Contact forces on a line: energy bounds for AAB, AAAB, AAAAB and AAAAAB with masses 6 : 1

Particles on a continuous line, at zero total momentum, have H = Σpᵢ²/2mᵢ − Σgᵢⱼ δ(xᵢ − xⱼ), with ħ = 1, masses m_A = 6 and m_B = 1, and couplings g_AA = 1 and g_AB = 2. Like particles are bosons. Bound the bottom E of the spectrum of AAB, AAAB, AAAAB and AAAAAB, and test its stability.

Bounds given as decimals are rounded outwards (lower ones down, upper ones up), and decimal values of ε down. Percentages come from the printed numbers.

Pairs. If the kinetic energy is shared out as Σaᵢⱼpᵢⱼ², with pᵢⱼ conjugate to xᵢ − xⱼ, each attractive pair contributes at least −g²/4a. With μ the reduced mass, the naive a = 1/[2μ(N − 1)], for N particles, drops the pairs' overall motion, and Hall and Post's a = (mᵢ + mⱼ)/(2μΣm) does not. Their optimized version also mixes spectators' momenta into each pᵢⱼ (particles are numbered alphabetically). Percentages are gaps to the best upper bound, relative to its size.
For AAB, the attractive pairs AA and AB get a = (1/12, 7/24) and E ≥ −3 + 2 × (−24/7) = −69/7 (44%), or a = (2/13, 49/156) and E ≥ −13/8 + 2 × (−156/49) ≥ −7.993 (17%). With p₁₂ = (p₁ − p₂)/2 and p₁₃ = (p₁ − p₃)/2 + (1/4)p₂, the shares can be a = (0.12244, 0.35374), rounded down, and E ≥ −7.696 (13%).
For AAAB, the attractive pairs AA and AB get a = (1/18, 7/36) and E ≥ 3 × (−9/2) + 3 × (−36/7) = −405/14 (72%), or a = (2/19, 49/228) and E ≥ 3 × (−19/8) + 3 × (−228/49) ≥ −21.09 (25%). With p₁₂ = (p₁ − p₂)/2 and p₁₄ = (p₁ − p₄)/2 + (1/4)(p₂ + p₃), the shares can be a = (0.09000, 0.2533), rounded down, and E ≥ −20.18 (20%).
For AAAAB, the attractive pairs AA and AB get a = (1/24, 7/48) and E ≥ 6 × (−6) + 4 × (−48/7) = −444/7 (91%), or a = (2/25, 49/300) and E ≥ 6 × (−25/8) + 4 × (−300/49) ≥ −43.24 (30%). With p₁₂ = (p₁ − p₂)/2 and p₁₅ = (p₁ − p₅)/2 + (1/4)(p₂ + p₃ + p₄), the shares can be a = (0.071005, 0.19723), rounded down, and E ≥ −41.41 (25%).
For AAAAAB, the attractive pairs AA and AB get a = (1/30, 7/60) and E ≥ 10 × (−15/2) + 5 × (−60/7) = −825/7 (105%), or a = (2/31, 49/372) and E ≥ 10 × (−31/8) + 5 × (−372/49) ≥ −76.71 (33%). With p₁₂ = (p₁ − p₂)/2 and p₁₆ = (p₁ − p₆)/2 + (1/4)(p₂ + p₃ + p₄ + p₅), the shares can be a = (0.058593, 0.16145), rounded down, and E ≥ −73.64 (28%).

Orderings. Cut space into the orderings of the particles, and split each contact's g into shares y and y′ for the two orderings that meet there. In one ordering, give the particles numbers u that step up by y from left to right. Completing the squares |∂ᵢΨ + 2mᵢuᵢΨ|², with Σmu shifted to 0, absorbs those shares and leaves the energy ε = −2[Σmu² − (Σmu)²/Σm], so E ≥ min ε. One choice is y = g/2. Another is Barta's, 2mᵢuᵢ = −∂ᵢ ln ψ for ψ = exp(−Σκᵢⱼ|xᵢ − xⱼ|) with κ = μg, and then ε is ψ's local energy. Mirror images are counted together.
For AAB, κ = 3 (AA) and 12/7 (AB).
ordering | ε for y = g/2 | 2mu from ψ | its ε
AAB | −57/13 | −33/7, 9/7, 24/7 | −771/98
ABA | −24 | −33/7, 0, 33/7 | −363/98
Halving is limited by ABA, where u = (0, 1, 2) and E ≥ −2[25 − 13²/13] = −24 (251%). Barta's choice is limited by AAB, and gives E ≥ −771/98 (15%).
For AAAB, κ = 3 (AA) and 12/7 (AB).
ordering | ε for y = g/2 | 2mu from ψ | its ε
AAAB | −195/19 | −54/7, −12/7, 30/7, 36/7 | −978/49
AABA | −807/19 | −54/7, −12/7, 12/7, 54/7 | −570/49
Halving is limited by AABA, where u = (0, 1/2, 3/2, 5/2) and E ≥ −2[165/4 − (39/2)²/19] = −807/19 (152%). Barta's choice is limited by AAAB, and gives E ≥ −978/49 (19%).
For AAAAB, κ = 3 (AA) and 12/7 (AB).
ordering | ε for y = g/2 | 2mu from ψ | its ε
AAAAB | −522/25 | −75/7, −33/7, 9/7, 51/7, 48/7 | −1935/49
AAABA | −1593/25 | −75/7, −33/7, 9/7, 24/7, 75/7 | −27
AABAA | −78 | −75/7, −33/7, 0, 33/7, 75/7 | −1119/49
Halving is limited by AABAA, where u = (0, 1/2, 3/2, 5/2, 3) and E ≥ −2[381/4 − (75/2)²/25] = −78 (135%). Barta's choice is limited by AAAAB, and gives E ≥ −1935/49 (19%).
For AAAAAB, κ = 3 (AA) and 12/7 (AB).
ordering | ε for y = g/2 | 2mu from ψ | its ε
AAAAAB | −1170/31 | −96/7, −54/7, −12/7, 30/7, 72/7, 60/7 | −3330/49
AAAABA | −2802/31 | −96/7, −54/7, −12/7, 30/7, 36/7, 96/7 | −2514/49
AAABAA | −3618/31 | −96/7, −54/7, −12/7, 12/7, 54/7, 96/7 | −2106/49
Halving is limited by AAABAA, where u = (0, 1/2, 1, 2, 3, 7/2) and E ≥ −2[139 − 50²/31] = −3618/31 (103%). Barta's choice is limited by AAAAAB, and gives E ≥ −3330/49 (18%).

Best shares. Maximizing min ε, with y + y′ ≥ g at each contact, is a convex problem, whose solution is rounded here. The last column compares its multipliers with the orderings' probabilities in the best one-term trial state, each rounded so that they add up to 1. For AAB:
ordering | y | ε | probability
AAB | 0.5, 1.463 | −6.918 | 0.803 / 0.761
ABA | 0.537, 0.537 | −6.921 | 0.197 / 0.239
So E ≥ −6.921, and with six decimals in y, E ≥ −6.918 (1.2%, 0.05 s).
For AAAB:
ordering | y | ε | probability
AAAB | 0.5, 0.5, 1.91 | −17.01 | 0.690 / 0.638
AABA | 0.5, 1, 0.09 | −17.09 | 0.310 / 0.362
So E ≥ −17.09, and with six decimals in y, E ≥ −17.04 (1.2%, 0.01 s).
For AAAAB:
ordering | y | ε | probability
AAAAB | 0.5, 0.5, 0.5, 2.357 | −33.54 | 0.614 / 0.556
AAABA | 0.5, 0.5, 1.452, −0.357 | −33.53 | 0.269 / 0.309
AABAA | 0.5, 0.548, 0.548, 0.5 | −33.57 | 0.117 / 0.135
So E ≥ −33.57, and with six decimals in y, E ≥ −33.54 (0.99%, 0.02 s).
For AAAAAB:
ordering | y | ε | probability
AAAAAB | 0.5, 0.5, 0.5, 0.5, 2.8 | −57.95 | 0.558 / 0.523
AAAABA | 0.5, 0.5, 0.5, 1.9, −0.8 | −57.92 | 0.243 / 0.261
AAABAA | 0.5, 0.5, 1, 0.1, 0.5 | −57.91 | 0.199 / 0.216
So E ≥ −57.95, and with six decimals in y, E ≥ −57.94 (0.82%, 0.02 s).

Upper bounds. The state exp(−Σ c × gap between neighbours) is continuous if each rate c depends only on the two groups that the gap separates, and an ordering then has weight Π1/c, as does its mirror image.
For AAB, ψ has c = 33/7 (A|AB) and 24/7 (B|AA), and the weighted mean of its ε gives E ≤ −473/70. Rates (5.1, 3.2) give −6.813, and a sum of six such terms gives −6.835 (0.1 s).
For AAAB, ψ has c = 54/7 (A|AAB), 36/7 (B|AAA) and 66/7 (AA|AB), and the weighted mean of its ε gives E ≤ −582/35. Rates (8.3, 4.7, 9.8) give −16.79, and a sum of six such terms gives −16.83 (1.5 s).
For AAAAB, ψ has c = 75/7 (A|AAAB), 48/7 (B|AAAA), 108/7 (AA|AAB) and 99/7 (AB|AAA), and the weighted mean of its ε gives E ≤ −1149/35. Rates (11, 6.1, 16, 14) give −33.12, and a sum of six such terms gives −33.21 (0.9 s).
For AAAAAB, ψ has c = 96/7 (A|AAAAB), 60/7 (B|AAAAA), 150/7 (AA|AAAB), 132/7 (AB|AAAA) and 162/7 (AAA|AAB), and the weighted mean of its ε gives E ≤ −398/7. Rates (15, 7.5, 23, 19, 24) give −57.33, and a sum of six such terms gives −57.47 (1.2 s).

Result. The same method bounds the fragments, whose energies are the break-up thresholds. For AAB, −6.918 ≤ E ≤ −6.835. The thresholds obey E(AB) ≥ −12/7 and E(AA) ≥ −3/2, so AAB is stable by at least 5.1. For AAAB, −17.04 ≤ E ≤ −16.83. The thresholds obey E(AAB) ≥ −6.92, E(AAA) ≥ −6.00 and E(AB) + E(AA) ≥ −3.22, so AAAB is stable by at least 9.9. For AAAAB, −33.54 ≤ E ≤ −33.21. The thresholds obey E(AAAB) ≥ −17.04, E(AAAA) ≥ −15.00, E(AAB) + E(AA) ≥ −8.42 and E(AAA) + E(AB) ≥ −7.72, so AAAAB is stable by at least 16. For AAAAAB, −57.94 ≤ E ≤ −57.47. The thresholds obey E(AAAAB) ≥ −33.54, E(AAAAA) ≥ −30.00, E(AAAB) + E(AA) ≥ −18.54 and E(AAAA) + E(AB) ≥ −16.72, and the rest are no lower than the last, so AAAAAB is stable by at least 23.